A moment bootstrap for the Kondo lattice model on the honeycomb lattice at n = 1

Spin-½ electrons move on an infinite two-dimensional lattice with sites A and B in each cell. Each site i also has a localized spin ½, labelled i′. Each cell's bonds, with the far end's cell offset in brackets, are A–B, B–A(1,0), B–A(0,1). Each site has three bonds.

  H = −Σ_bonds t T_ij + Σ_sites J_K S_i·S_i′,

with T_ij = Σ_σ (c†_iσ c_jσ + h.c.), q_i = n_i − 1 and S_i the spin at i. Here t = 1 and J_K = 1. There is n = 1 electron per site, and e is the ground-state energy per site. Which families of operators raise the lower bound on e most?

Bounds on e are rounded outwards (lower ones down, upper ones up). Gaps and percentages come from the rounded bounds.

For any operators O_a, the matrix ⟨O_a† O_b⟩ is positive semidefinite. The expectation values (moments) of a ground state averaged over the symmetries of H, particle–hole included, obey this. So the least energy of all symmetric moments that do, and that have the given density, is a lower bound, which a sum of squares certifies. Sites are named by position, so B10 is site B of cell (1,0). The equation of motion
  [c↑(A11), H] = −[c↑(B01) + c↑(B10) + c↑(B11)] + 0.5(S(A11′)·σ c(A11))↑
suggests which O to try, with σ the Pauli matrices.

Positive density matrices on single bonds, kept throughout, give e ≥ −3.0372. At that optimum the amplitudes g = ⟨c†_i↑ c_j↑⟩ around the unprimed orbital of a site have Σg² = 3 × 0.4927² ≈ 0.728, above Pauli's limit ⟨n↑⟩(1 − ⟨n↑⟩) = 0.500 × 0.500 ≈ 0.250. Operators are taken from windows: those of radius 0 to 2, counted in bonds, around the sites B00 A01 B01 A10 B10 A11 hold 6, 12 and 24 sites. Taking as O every c_i and c†_i in the largest window gives −2.1696. That optimum has Σg² = 3 × 0.267² ≈ 0.214. The orbital is empty, spin up, spin down or doubly occupied with probabilities 0.0936, 0.4064, 0.4064 and 0.0936, for which Cauchy–Schwarz allows 0.4064(√0.0936 + √0.0936)² ≈ 0.152, so no state has these moments. Adding b_iσ = (2n_i,−σ − 1)c_iσ and S_i′ c_i gives −1.7029. With windows of radius 0, 1 and 2 this bound is −2.0713, −1.7303 and −1.7029.

Upper bounds come from trial states. Uncorrelated sites, filled at random so as to minimize just the on-site terms, have energy −0.75. A Fermi sea among frozen local spins (hardly any net spin) gives e ≤ −1.6005. Separate strips holding 13/15 of the bonds, in matrix-product states of bond dimension 120, give e ≤ −1.5369. A gap is the distance from a lower bound to −1.6005, relative to the energy −0.75 + 1.6005 = 0.8505 gained over the uncorrelated sites.

Each round now tries every remaining family and keeps the best. One-site operators fill the window of radius 2, and the others that of radius 1, which has 12 bonds. Here a pair i, j is a bond; a triple i, j, k is any three connected sites; l is two bonds from i. Adjoints and all spin components are included, and an index may be primed. The 3-site ρ is the density matrix of the sites A00 B00 A01. A ground state also has ⟨[H, O]⟩ = 0, which is tried for number-conserving O of low degree whose equation needs no new moments. Trials above a size limit were skipped. Each entry is the rise of the rounded lower bound, in percent of the distance 0.1024 from −1.7029 to the upper bound, and 0 stands for anything under 0.05.
family | new moments at first | round 1 | round 2 | round 3
{n_i, n_i², S_i S_i′, S_i, c†_i c_j} | 172 | 0 | 0 | 0
{c_i c_i, c_i c_j} | 26 | 0 | 0 | 0
q_i c_j | 45 | 0 | 0.2 | 0
S_i c_j | 163 | 2.9 | kept | kept
c†_i c_j c_j | 45 | 0 | 0.2 | 0
S_i S_j | 202 | 0 | 2.7 | 0.6
q_i q_j | 8 | 0 | 0 | 0
q_i b_j | 45 | 0 | 0.1 | 0
c†_i c_j c_k | 369 | 0 | 0.2 | not tried
c†_i c_l | 58 | 0 | 0 | 0
S_i c_l | 322 | 0.1 | 9.3 | kept
S_i S_l | 425 | 0 | 2.0 | 2.0
3-site ρ | 387 | 0 | 3.6 | 2.3
⟨[H, O]⟩ = 0 | 0 | 0 | 0 | 0.1
Once S_i c_j is in, the gain from S_i c_l grows from 0.1% to 9.3%. Once S_i c_j is in, the gain from 3-site ρ grows from 0% to 3.6%. Most of what S_i S_j offered in round 2 is also supplied by S_i c_l.

In the ladder each row adds to those above it. The last columns are some uncertified means at one optimum. Sums and limits use their unrounded values.
added | moments | largest matrix | seconds for this solve alone | lower bound | gap | S_i·S_i′ | T_ij | Σg² | its Cauchy–Schwarz limit
bonds only | 25 | 10 | <0.1 | −3.0372 | 169% | −0.081 | 1.971 | 0.728 | 0.250
c_i | 32 | 24 | <0.1 | −2.1696 | 67% | −0.567 | 1.068 | 0.214 | 0.152
{b_i, S_i′ c_i} | 74 | 72 | <0.1 | −1.7029 | 12% | −0.240 | 0.976 | 0.178 | 0.241
S_i c_j | 237 | 120 | 0.3 | −1.6999 | 12% | −0.227 | 0.982 | 0.181 | 0.243
S_i c_l | 683 | 192 | 3 | −1.6904 | 11% | −0.210 | 0.987 | 0.183 | 0.245
3-site ρ | 1050 | 192 | 7 | −1.6880 | 10% | −0.207 | 0.987 | 0.183 | 0.245
A spin with three neighbours has Σ_j S_i·S_j ≥ −1.25. In the row 'bonds only', the unprimed orbital of a site holds a spin with probability 0.514, which allows −0.643, yet the sum is −1.111. The later rows respect this to 0.01 on that orbital.

From the bound −1.6880 after round 3, leaving out {b_i, S_i′ c_i} costs 0.2191; c_i costs 0.1093; S_i c_j costs 0.0135; S_i c_l costs 0.0082; 3-site ρ costs 0.0024.

The gap 0.0875 of the best bound splits among the terms of H by the difference of their uncertified means:
term | coefficient per site | mean in the bound | in the best trial state | part of the gap
S_i·S_i′ | 1 | −0.2067 | −0.0503 | 0.1564
T_ij | −1.5 | 0.9875 | 1.0335 | −0.0690
These approximate parts add up to 0.0874.

Result: −1.6880 ≤ e ≤ −1.6005, a gap of 10%.